Spectral gap of wires joined as a pentagonal prism

The wires are AB, AE, AF, BC, BG, CD, CH, DE, DI, EJ, FG, FJ, GH, HI of length 1; IJ of length 4. The Hamiltonian is −d²/dx², with ψ continuous and outgoing slopes that add up to zero at each vertex, so λ₁ = 0. Bound the gap λ₂. How far does it fall when a wire is cut at its midpoint?

Bounds are rounded outwards (lower ones down, upper ones up). Percentages and ratios come from the printed bounds.

No single cut disconnects the graph, so rearrangement compares it with a ring of the same length 18: λ₂ ≥ π²/81 ≥ 0.121.

From above, take ψ linear on each wire, with A = −5, B = 0, C = 5, D = 4, E = −4, F = −6, G = 0, H = 6, I = 7, J = −7.

wire | ℓ | ∫ψ′² | ∫ψ | ∫ψ²
AB | 1 | 25 | −5/2 | 25/3
AE | 1 | 1 | −9/2 | 61/3
AF | 1 | 1 | −11/2 | 91/3
BC | 1 | 25 | 5/2 | 25/3
BG | 1 | 0 | 0 | 0
CD | 1 | 1 | 9/2 | 61/3
CH | 1 | 1 | 11/2 | 91/3
DE | 1 | 64 | 0 | 16/3
DI | 1 | 9 | 11/2 | 31
EJ | 1 | 9 | −11/2 | 31
FG | 1 | 36 | −3 | 12
FJ | 1 | 1 | −13/2 | 127/3
GH | 1 | 36 | 3 | 12
HI | 1 | 1 | 13/2 | 127/3
IJ | 4 | 49 | 0 | 196/3
all | 18 | 259 | 0 | 1078/3

Its mean is zero, so λ₂ ≤ 259/(1078/3) = 111/154 ≤ 0.7208.

On all such functions, ∫ψ′² − 0.72∫ψ² has the diagonal (2.28, 2.28, 2.28, 2.28, 2.28, 2.28, 2.28, 2.28, 0.81, 0.81) and the off-diagonals −1.12 for ℓ = 1 and −0.73 for ℓ = 4. Of its pivots 2.28, 1.73, 1.55, 1.47, 0.187, −4.43, 7.90, 2.91, 0.213, 0.00026, one is negative, so these functions' gap exceeds 0.72. The rest of a general ψ vanishes at the vertices, adds its energy without a cross term, and costs at least π²/16. By Cauchy–Schwarz, 1/λ₂ ≤ 1/0.72 + 16/π², so λ₂ ≥ 0.3322. Dividing the wires into equal elements, the same two arguments give:

length | nodes | lower | upper | width/upper | time
1 | 13 | 0.465 | 0.489 | 4.9% | 1 ms
1/2 | 31 | 0.4687 | 0.4744 | 1.2% | 2 ms
1/4 | 67 | 0.4695 | 0.4710 | 0.32% | 4 ms
1/8 | 139 | 0.46971 | 0.47007 | 0.077% | 10 ms

On a wire of length ℓ, a solution of energy k² is fixed by its end values, which allows an exact count. The number of levels below k² is Σ⌊kℓ/π⌋ plus the number of negative Gaussian pivots of the vertex matrix with diagonal Σ cot kℓ and off-diagonals −1/sin kℓ.

Here every kℓ is below π, so only the pivots count.

k | pivots, A to J | count
0.6854 | 3.67, 2.99, 2.83, 2.79, 1.65, 2.16, −0.841, 15.7, 0.481, 0.00048 | 1
0.68541 | 3.67, 2.99, 2.83, 2.79, 1.65, 2.16, −0.842, 15.7, 0.480, −0.0012 | 2

The count alone gives 0.469773 ≤ λ₂ ≤ 0.469787, and its lower bound is 3.9 times the first one.

A cut only removes a constraint, so it cannot raise λ₂. The same count is repeated for each wire.

cut | trial ψ at its vertices | new λ₂ ≥ | new λ₂ ≤ | change of midpoint
IJ | 7, −7 | 0.27070 | 0.27071 | −42%
DE | 4, −4 | 0.35064 | 0.35065 | −25%
FG | −6, 0 | 0.38399 | 0.38400 | −18%
GH | 0, 6 | 0.38399 | 0.38400 | −18%
AB | −5, 0 | 0.42333 | 0.42334 | −9.9%
BC | 0, 5 | 0.42333 | 0.42334 | −9.9%
DI | 4, 7 | 0.35526 | 0.35527 | −24%
EJ | −4, −7 | 0.35526 | 0.35527 | −24%
AE | −5, −4 | 0.40321 | 0.40322 | −14%
AF | −5, −6 | 0.45430 | 0.45431 | −3.3%
CD | 5, 4 | 0.40321 | 0.40322 | −14%
CH | 5, 6 | 0.45430 | 0.45431 | −3.3%
FJ | −6, −7 | 0.31257 | 0.31258 | −33%
HI | 6, 7 | 0.31257 | 0.31258 | −33%
BG | 0, 0 | 0.46421 | 0.46422 | −1.2%

Among these, the largest fall is 42%, for IJ.